Bounds from closed walks for the mass-imbalanced Hubbard model on the tetragonal lattice at n = 1

Spin-½ electrons move on an infinite three-dimensional lattice. The bond vectors, in the lattice basis, are of two types:
  α (in the layers): (1,0,0), (0,1,0), with t↑ = 1, t↓ = 0.6
  β (between layers): (0,0,1), with t↑ = 0.8, t↓ = 0.48
Each site has six bonds.

  H = Σ_bonds [−t↑ T↑_ij − t↓ T↓_ij] + Σ_sites U d_i,

with T↑_ij = c†_i↑ c_j↑ + h.c., T↓_ij = c†_i↓ c_j↓ + h.c., n_i = n_i↑ + n_i↓ and d_i = n_i↑ n_i↓. Here U = 6. There is n = 1 electron per site, with any magnetization, and e is the ground-state energy per site. What do closed walks prove about e and ⟨d⟩?

Bounds are rounded outwards (lower ones down, upper ones up). Gaps come from the printed bounds, as does the percentage after “at least”, which is rounded down.

The Langer–Mattis bound. The lattice is bipartite, so averaging over particle–hole conjugation makes every ⟨n_iσ⟩ = ½. Then b_iσ = (2n_i,−σ − 1)c_iσ has {b, b†} = 1 and ⟨{c, b†}⟩ = 0, so c and b obey Pauli's principle as two orbitals would. Since d = (c†b + b†c)/4 + n_σ/2, H is quadratic in them apart from U/4 per site, and a level ε of the spin-up hopping matrix gives the block [[ε, 0.9375], [0.9375, 0]] for spin up and 0.6 times that for spin down, with U shared in the ratio of the hoppings. Filling the negative levels gives
  e ≥ 1.5 − avg √(0.64ε² + 2.25),
where avg is the mean over that matrix's spectrum. The Fermi sea of the mean hopping in a staggered magnetic field ±Δ has ⟨d_i⟩ = ¼ − m_i², m_i being its staggered shift of ⟨n_i↑⟩. With |U|m² ≥ 2Δm − Δ²/|U|,
  e ≤ 1.5 + Δ²/6 − avg √(0.64ε² + Δ²).

The band is ε = −2 cos k₁ − 2 cos k₂ − 1.6 cos k₃. Let w count the walks of j steps to each site, weighted by the product of their t. Then Σw², averaged over the start, is M_2j = avg ε^2j.
  From the origin, by j:
    1: 1 on (−1,0,0), (0,−1,0), (0,1,0), (1,0,0); 0.8 on (0,0,−1), (0,0,1). Σw² = 5.28.
    2: 5.28 on (0,0,0); 2 on (−1,−1,0), (−1,1,0), (1,−1,0), (1,1,0); 1.6 on (−1,0,−1), (−1,0,1), (0,−1,−1), (0,−1,1), (0,1,−1), (0,1,1), (1,0,−1), (1,0,1); 1 on (−2,0,0), (0,−2,0), (0,2,0), (2,0,0); 0.64 on (0,0,−2), (0,0,2). Σw² = 69.1776.
    3: 12.84 on 4 sites; 11.136 on (0,0,−1), (0,0,1); 4.8 on 8 sites; 3 on 8 sites; 2.4 on 8 sites; 1.92 on 8 sites; 1 on 4 sites; 0.512 on (0,0,−3), (0,0,3). Σw² ≈ 1243.9.
    4: 69.1776 on (0,0,0); 39.36 on 4 sites; 34.944 on 8 sites; 23.68 on 4 sites; 16.9984 on (0,0,−2), (0,0,2); 9.6 on 16 sites; 7.68 on 8 sites; 6 on 4 sites; 4 on 8 sites; 3.84 on 8 sites; 3.2 on 8 sites; 2.048 on 8 sites; 1 on 4 sites; 0.4096 on (0,0,−4), (0,0,4). Σw² ≈ 26028.
Carried on to j = 6, this gives M_2 = 5.28, M_4 = 69.1776, M_6 ≈ 1243.9, M_8 ≈ 26028, M_10 ≈ 593960 and M_12 ≈ 14334000. Numbers marked ≈ are rounded from exact fractions, which the later steps use.

In x = ε², the square root has negative even derivatives and positive odd ones. So Gauss's quadrature overestimates its mean, and Radau's, with an extra node at x = 0, underestimates it.
  One Gauss node, at M_2: e ≥ 1.5 − √(0.64 × 5.28 + 2.25) ≥ −0.8726.
  One Radau node, at M_4/M_2 = 3603/275 with weight M_2²/M_4 = 484/1201, and Δ = 2.6: 1.5 + 169/150 − (717/1201) × 2.6 − (484/1201)√(0.64 × 3603/275 + 6.76) gives e ≤ −0.4938.
More nodes are zeros of the orthogonal polynomials P_(j+1) = εP_j − a_j P_(j−1), with a_j = 5.28, 2151/275, ≈8.1732, ≈7.5529, ≈8.0000, ≈7.7905. An equation with ≈ has rounded coefficients, and the nodes solve the exact one. Each sum is of weight × square root, and its bound is certified from unrounded values.
  Gauss, to M_6: x² − 21.275x + 43.154 ≈ 0 at 2.27078 and 19.00423; 0.82017 × 1.92440 + 0.17983 × 3.79641 ≈ 2.26104, so e ≥ −0.7611.
  Radau, to M_8, Δ = 2.6: x² − 28.828x + 142.11 ≈ 0 at 6.31143 and 22.51648; 0.41571 × 2.60000 + 0.48603 × 3.28623 + 0.09826 × 4.60115 ≈ 3.13016, so e ≤ −0.5034.
  Gauss, to M_10: x³ − 36.828x² + 312.31x − 345.24 ≈ 0 at 1.29673, 10.73859 and 24.79264; 0.66628 × 1.75497 + 0.27450 × 3.02038 + 0.05922 × 4.25644 ≈ 2.25046, so e ≥ −0.7505.
  Radau, to M_12, Δ = 2.6: x³ − 44.618x² + 536.9x − 1452.4 ≈ 0 at 3.80651, 14.50185 and 26.31010; 0.31689 × 2.60000 + 0.47501 × 3.03252 + 0.16965 × 4.00514 + 0.03845 × 4.85783 ≈ 3.13065, so e ≤ −0.5039.
Walks of 16 steps give −0.7489 ≤ e ≤ −0.5040, and of 24 or 32 steps give −0.7486 ≤ e ≤ −0.5040, in 0.1 s. By Radau's rule the lower formula is at most −0.7485.

Anderson's bound instead spreads one cell of H − μN over equivalent terms of an operator h on the sites 011 101 110 111 121 211, numbered from 1, and takes its lowest level over all particle numbers. Sites are named by position, so 100 is the site at (1,0,0). The best weights, at μ = 3, round to
  h = −1.2(T↓_14 + T↓_24 + T↓_45 + T↓_46)/4 − 0.48 T↓_34 − 2(T↑_14 + T↑_24 + T↑_45 + T↑_46)/4 − 0.8 T↑_34 + 0.37 d_3 + 5.63 d_4 − 0.19 n_3 − 2.81 n_4.
With 0, 1, 2, … electrons the lowest levels are about 0.00, −3.32, −3.97, −4.034, −4.034, −4.034, −4.034, −4.034, −4.034, −4.034, −3.97, −3.32, 0.00. The proved minimum gives e ≥ −4.0338 + 3 = −1.0338. A separate certificate, not shown, has less rounded coefficients, and its own minimum over all particle numbers gives −1.0337.
Below, U varies, and the best bounds' gap is relative to |upper bound|.
U | Langer–Mattis | cluster | upper bound | gap
1.5 | −1.2139 | −1.7081 | −1.1269 | 7.7%
3 | −1.0113 | −1.4320 | −0.8266 | 22%
6 | −0.7486 | −1.0337 | −0.5040 | 49%
12 | −0.4779 | −0.5965 | −0.2725 | 75%
24 | −0.2674 | −0.2789 | −0.1395 | 92%
The cluster is better in no row. At large U the two formulas tend to −6.7584/|U| and −3.3792/|U|.

At U = 6, a Hartree–Fock state in a doubled cell (local spins up to 0.43, hardly any net spin, densities that differ by up to 0.08 on equivalent sites) improves the upper bound to −0.5155, so at least 4% of the gap between the two 32-step bounds lies on the upper side. Thus −0.7486 ≤ e ≤ −0.5155. The lower bound comes from walks of 32 steps, by a separate certificate that is not shown. Since e is concave in U with slope ⟨d⟩, the chord to U = 24 gives ⟨d⟩ ≥ (−0.2674 + 0.5155)/18 ≥ 0.013, and that to U = 1.5 gives ⟨d⟩ ≤ (−0.5155 + 1.2139)/4.5 ≤ 0.156. Uncertified, the lower formula's slope is 0.067, and the best trial state has 0.068.